An electron in a hexagonal nanocrystal with 19 facets

In nm, the crystal is cut out by x ≤ 2, z ≤ 4, x − z ≤ 5 and x + z ≤ 5, with their images under rotations by 60° about z. Bound the lowest eigenvalue λ of the continuum −∇² with hard walls, and the confinement energy 38.1λ/m meV for an effective mass of m = 0.04 electron masses.

Bounds are rounded outwards (lower ones down, upper ones up). Gaps, percentages and energies in meV come from the printed bounds.

facet | copies | corners | area | distance from (0, 0, 0) | copies×area/distance
x = 2 | 6 | (2, −2√3/3, −3), (2, 2√3/3, −3), (2, 2√3/3, 3), (2, −2√3/3, 3) | 8√3 | 2 | 24√3
z = 4 | 1 | (−1, −√3/3, 4), (0, −2√3/3, 4), (1, −√3/3, 4), (1, √3/3, 4), (0, 2√3/3, 4), (−1, √3/3, 4) | 2√3 | 4 | √3/2
x − z = 5 | 6 | (0, 0, −5), (2, 2√3/3, −3), (2, −2√3/3, −3) | 4√6/3 | 5√2/2 | 16√3/5
x + z = 5 | 6 | (2, −2√3/3, 3), (2, 2√3/3, 3), (1, √3/3, 4), (1, −√3/3, 4) | √6 | 5√2/2 | 12√3/5

The volume is 32√3 + 8√3/3 + 40√3/3 + 10√3 = 58√3, and a ball of that volume has a lower level (Faber–Krahn), so λ ≥ 1.186. A trial state that is constant on scaled copies of the surface gives λ ≤ π²Σ(area/distance)/(3×volume) ≈ π²×52.135/(3×100.46), at most 1.708.

The section at height z has the area S = 50√3 + 20√3 z + 2√3 z² for −5 ≤ z ≤ −3, 8√3 for −3 ≤ z ≤ 3 and 50√3 − 20√3 z + 2√3 z² for 3 ≤ z ≤ 4. By Faber–Krahn in the plane it costs at least V = (2.4048255…)²π/S, so the lowest level of −f″ + Vf is a lower bound. With each slab's least V, integrate −f″ + Vf = 1.45f downwards from f(4) = 0:

down to z | largest S | V ≥ | −f′/f
3.5 | 7.794 | 2.33 | 2.14
3 | 13.86 | 1.31 | 0.995
2.5 | 13.86 | 1.31 | 0.615
2 | 13.86 | 1.31 | 0.415
1.5 | 13.86 | 1.31 | 0.284
1 | 13.86 | 1.31 | 0.187
0.5 | 13.86 | 1.31 | 0.106
0 | 13.86 | 1.31 | 0.033
−0.5 | 13.86 | 1.31 | −0.037
−1 | 13.86 | 1.31 | −0.110
−1.5 | 13.86 | 1.31 | −0.191
−2 | 13.86 | 1.31 | −0.290
−2.5 | 13.86 | 1.31 | −0.423
−3 | 13.86 | 1.31 | −0.629
−3.5 | 13.86 | 1.31 | −1.03
−4 | 7.794 | 2.33 | −1.18
−4.5 | 3.464 | 5.24 | 0.514
−5 | 0.8660 | 20.9 | 4.33

With no node, λ ≥ 1.45. Among states even under x → −x and y → −y, Liu's Crouzeix–Raviart bound (11191 faces) puts the first two levels above 1.38 and 1.79. Given the second, Lehmann–Goerisch turns each Ritz upper bound into a lower one, here with polynomials on 63 tetrahedra:

degree | functions | lower | upper | gap/upper | time
2 | 72 | 1.25 | 1.57 | 20% | 10 ms
3 | 255 | 1.501 | 1.515 | 0.92% | 40 ms
4 | 620 | 1.5103 | 1.5128 | 0.17% | 70 ms
6 | 2148 | 1.51218 | 1.51252 | 0.022% | 0.4 s

With 1.51218 ≤ λ ≤ 1.51252, the energy is 1440.35 to 1440.68 meV, of which Faber–Krahn proves 78% and the slices 96%. The lowest level that is odd under x → −x lies in [3.528, 3.590], by the same method, so it is 1919 to 1980 meV higher.